The 1sσ level of AlH¹³⁺ at R = 0.2 bohr

An electron in ℝ³ has H = −½Δ − 13/r_A − 1/r_B in atomic units, with A and B fixed 0.2 apart. In ξ = (r_A+r_B)/0.2 and η = (r_B−r_A)/0.2, 1sσ has axial angular momentum m = 0, no node in ξ and no node in η. We enclose the 1sσ eigenvalue E.

Bounds are rounded outwards (lower ones down, upper ones up). Gaps and percentages come from the printed numbers, unless stated otherwise.

At R = 0 the level is the 1s state of charge 14, at −98. At large R, 1sσ becomes A's n = 1 parabolic state with n₁ = 0, n₂ = 0, at −169/2. The multipole series −169/2 − 1/R estimates −89.500, without proof.

With E = −50p², 2r_Ar_B(H−E) splits into
X = −∂(ξ²−1)∂ + p²(ξ²−1) − 2.8ξ on ξ > 1 and Y = −∂(1−η²)∂ + p²(1−η²) − 2.4η on |η| < 1.
Let α be X's lowest eigenvalue, and β Y's lowest. Both grow with p, and they cancel at the p of 1sσ. So any p and λ with α ≥ λ ≥ −β prove E ≥ −50p², and the reverse inequalities prove the reverse.

For a lower bound take p = 1.35 and λ = −0.15, and put ν = 2.8/2p = 28/27 and x = 2.7(ξ−1). Expand in Laguerre functions, f = e^(−x/2) Σ cₖLₖ(x). X is the diagonal 5.4(k+1/2) − ν(ν−1) − 2.8, plus D†D with D = x d/dx + x/2 − 1/27. D†D is a sum of squares that link neighbouring k. Dropping the squares that reach k ≥ 2 can only lower X + 0.15. It leaves a diagonal tail ≥ 10.8 and this form, exact in the proof and rounded here:
0.01159c₀² + 5.412c₁² + (0.03704c₀ + c₁)².
Gaussian elimination, here and below on the exact form, gives the pivots 0.0130 (c₀), 6.31 (c₁). Each negative one counts an eigenvalue under λ, and with no negative pivot, α ≥ −0.15.

On series Σ (2l+1)uₗPₗ(η) of Legendre polynomials, Y − 0.15 has the form Σ [(2l+1)(l²+l−2.55)uₗ² + 2.4(l+1)(uₗ−uₗ₊₁)² + 1.8225(l+1)(l+2)(uₗ−uₗ₊₂)²/(2l+3)]. Dropping the squares that reach l ≥ 4 leaves a tail ≥ 17.45 and this symmetric 4×4 band matrix:
l | diagonal | to l+1 | to l+2 | pivot
0 | 1.065 | −2.4 | −1.215 | 1.07
1 | 7.737 | −4.8 | −2.187 | 2.33
2 | 30.47 | −7.2 | – | 4.68
3 | 75.54 | – | – | 29.9
With no negative pivot, β ≥ 0.15 and E ≥ −50(1.35)² ≥ −91.2.

For an upper bound keep every square, but set the coefficients with k ≥ 2 or l ≥ 4 to zero, which can only raise α and β. At p = 1.335, λ = −0.175 and ν = 280/267, X + 0.175 gives
−0.006060c₀² + 5.334c₁² + (0.04869c₀ + c₁)² + (−0.9513c₁)²,
which is about −0.0037 at (c₀, c₁) = (1, 0), so α < −0.175. Y − 0.175 gives Σ [(2l+1)(l²+l−2.575)uₗ² + 2.4(l+1)(uₗ−uₗ₊₁)² + 1.782225(l+1)(l+2)(uₗ−uₗ₊₂)²/(2l+3)], which is about −15 at (u₀, u₁, u₂, u₃) = (50, 19, 5, 1). So β < 0.175 and E < −89.1.

Keeping N Laguerre and L Legendre terms, and tuning p, gives these bounds on E. The spreads are the distances between the two bounds on α, and on β, at the true p.
N | L | α spread | β spread | lower | upper | gap/(−E) | time
0 | 0 | – | – | −307 | none | – | 6 ms
2 | 2 | 4×10⁻⁵ | 2 | −177 | −83 | 105% | 7 ms
2 | 4 | 4×10⁻⁵ | 0.02 | −90.20 | −89.41 | 0.88% | 7 ms
2 | 6 | 4×10⁻⁵ | 2×10⁻⁵ | −89.4422 | −89.4400 | 0.0025% | 8 ms
3 | 8 | 2×10⁻⁶ | 4×10⁻⁹ | −89.440430 | −89.440356 | 8.3×10⁻⁵% | 5 ms
4 | 8 | 2×10⁻⁷ | 4×10⁻⁹ | −89.4403787 | −89.4403723 | 7.2×10⁻⁶% | 8 ms
The first row, with no squares, solves 2p + 1.4/p − 1.96/p² = 5.2. With long cuts but one whole group of squares omitted, the bound is −144 without p²(1−η²) (61% too low), −139 without 2.4(1−η) (55% too low) and −89.501 without D†D (0.068% too low). The estimate −89.500 was 0.067% too low.

Uncertified, the eigenfunctions of X and Y for 1sσ have ⟨ξ⟩ = 1.379, ⟨ξ²⟩ = 2.044, ⟨η⟩ = 0.616 and ⟨η²⟩ = 0.513. So ⟨1/r_A⟩ = 10(1.379 + 0.616)/(2.044 − 0.513) = 13.0, ⟨1/r_B⟩ = 10(1.379 − 0.616)/(2.044 − 0.513) = 4.98. Their unrounded values give ⟨−½Δ⟩ = 84.9 and, by the virial theorem, dE/dR = 23.

Changing B's charge at R = 0.2, cuts that reach a gap of 0.01% before rounding give:
Z_B | p | N | L | E
0 | 1.3 | 1 | 6 | [−84.501, −84.499]
0.25 | 1.3 | 1 | 6 | [−85.733, −85.726]
0.5 | 1.3 | 2 | 6 | [−86.962, −86.960]
0.75 | 1.3 | 2 | 6 | [−88.199, −88.197]
1 | 1.3 | 2 | 6 | [−89.443, −89.440]
1.25 | 1.3 | 2 | 6 | [−90.691, −90.687]
1.5 | 1.4 | 2 | 6 | [−91.945, −91.941]
The lowest m = 0 level is concave in Z_B, with slope −⟨1/r_B⟩, so the chords beside 1 prove 4.96 ≤ ⟨1/r_B⟩ ≤ 5.01.